A particle in a polyiamond of 24 triangles

·· ▼A ▲B ·· ·· ·· ·· ·· ··
·· ▲C ▼D ▲E ▼F ·· ·· ·· ··
▲G ▼H ▲I ▼J ▲K ▼L ▲M ·· ··
▼N ▲O ▼P ▲Q ▼R ▲S ▼T ▲U ▼V
·· ·· ·· ▼W ·· ·· ·· ▼X ··

These equilateral triangles of side 1 are joined along their common edges. Bound the lowest eigenvalue λ₁ of the continuum −∇² with hard walls. Then enclose the next levels.

Bounds are rounded outwards (lower ones down, upper ones up), and the tabulated levels μ are rounded down. Gaps and ratios come from the printed bounds.

The area is 6√3, so Faber–Krahn gives λ₁ ≥ 1.748. Along the three lattice directions, chord lengths ℓ are at most (5, 4, 3) in R; (4, 4, 3) in J and K; (5, 3, 3) in P and Q. Each chord costs at least π²/ℓ², |∇ψ|² is 2/3 of the three squared derivatives' sum, and no triangle, listed or not, has a smaller Σ1/ℓ² than the first, so λ₁ ≥ (2π²/3)(1/25 + 1/16 + 1/9) ≥ 1.405.

Crouzeix–Raviart functions are linear on each triangle and match only at edge midpoints. Their lowest level μ obeys μu = 16u − 4s, where s sums u over the other edges of an edge's two triangles. By Collatz–Wielandt, the largest s/u for any positive u on the 27 inner edges bounds μ from below:

edge | u | s | s/u ≤
AB | 7 | 24 | 3.429
BD | 24 | 7 + 31 + 44 = 82 | 3.417
CD | 31 | 24 + 38 + 44 = 106 | 3.420
CH | 38 | 31 + 34 + 64 = 129 | 3.395
DE | 44 | 24 + 31 + 32 + 65 = 152 | 3.455
EF | 32 | 44 + 65 = 109 | 3.407
EJ | 65 | 44 + 32 + 78 + 71 = 225 | 3.462
GH | 34 | 38 + 15 + 64 = 117 | 3.442
GN | 15 | 34 + 17 = 51 | 3.400
HI | 64 | 38 + 34 + 78 + 70 = 220 | 3.438
IJ | 78 | 65 + 64 + 70 + 71 = 270 | 3.462
IP | 70 | 64 + 78 + 42 + 58 = 242 | 3.458
JK | 71 | 65 + 78 + 43 + 60 = 246 | 3.465
KL | 43 | 71 + 60 + 17 = 148 | 3.442
KR | 60 | 71 + 43 + 55 + 39 = 208 | 3.467
LM | 17 | 43 + 15 = 58 | 3.412
MT | 15 | 17 + 20 + 14 = 51 | 3.400
NO | 17 | 15 + 42 = 57 | 3.353
OP | 42 | 70 + 17 + 58 = 145 | 3.453
PQ | 58 | 70 + 42 + 55 + 33 = 200 | 3.449
QR | 55 | 60 + 58 + 33 + 39 = 190 | 3.455
QW | 33 | 58 + 55 = 113 | 3.425
RS | 39 | 60 + 55 + 20 = 135 | 3.462
ST | 20 | 15 + 39 + 14 = 68 | 3.400
TU | 14 | 15 + 20 + 6 + 6 = 47 | 3.358
UV | 6 | 14 + 6 = 20 | 3.334
UX | 6 | 14 + 6 = 20 | 3.334

So μ ≥ 16 − 4×52/15 = 32/15, from KR. Liu's bound 1/λ₁ ≤ 1/μ + (0.1893h)² allows for what such functions miss on triangles of side h. With h = 1 it gives λ₁ ≥ 1.981. From above, take a continuous piecewise linear ψ with these values on the lattice with h = 1/2, where dots lie on the wall:

     ·   ·   ·
       ·   1   ·
         ·   3   ·   ·   ·
       ·   8   9   4   ·
     ·  10  16  13   ·   ·   ·
   ·  10  18  20  15   9   4   ·
 ·   6  14  19  19  14   9   4   ·   ·   ·
   ·   6  11  13  12   8   5   2   0   ·
     ·   ·   ·   5   ·   ·   ·   0   ·
               ·   ·           ·   ·
                 ·               ·

With Σψ² = 3677 and Σψψ′ = 9118 over neighbouring pairs, λ₁ ≤ 32(11031 − 9118)/(11031 + 9118) ≤ 3.039. On finer meshes, the same two methods give:

h | edges | μ | lower | upper | gap/upper | time
1/2 | 126 | 2.5315 | 2.475 | 3.028 | 18% | 8 ms
1/4 | 540 | 2.654 | 2.638 | 2.828 | 6.7% | 10 ms
1/8 | 2232 | 2.7009 | 2.696 | 2.765 | 2.5% | 30 ms
1/16 | 9072 | 2.7186 | 2.717 | 2.744 | 0.98% | 0.5 s (also bounding λ₂ to λ₉)

The finest mesh also proves λ₂ ≥ ρ = 5.29. For a normalized trial state u of energy Λ < ρ and a field σ with div σ = −Λu, let η² = ∫|σ − ∇u|². Lehmann–Goerisch gives 1/λ₁ ≤ 1/Λ + ρη²/(Λ²(ρ − Λ)).

degree | triangles | η² | lower | upper Λ | gap/upper | time
2 | 96 | 0.045 | 2.671 | 2.763 | 3.3% | 10 ms
4 | 96 | 0.011 | 2.714 | 2.7372 | 0.85% | 10 ms
2 | 228, graded | 0.0069 | 2.722 | 2.737 | 0.55% | 10 ms
4 | 360, graded | 5.3×10⁻⁵ | 2.73027 | 2.730388 | 0.0043% | 40 ms

With λ₆ ≥ 11.8 and five trial states of degree 4, the matrix form of the same bound gives:

level | Liu, h = 1/16 | lower | upper | upper over λ₁'s
2 | 5.296 | 5.30878 | 5.30886 | 1.94
3 | 6.951 | 6.98280 | 6.98324 | 2.56
4 | 8.414 | 8.44661 | 8.44705 | 3.09
5 | 11.33 | 11.3909 | 11.3981 | 4.17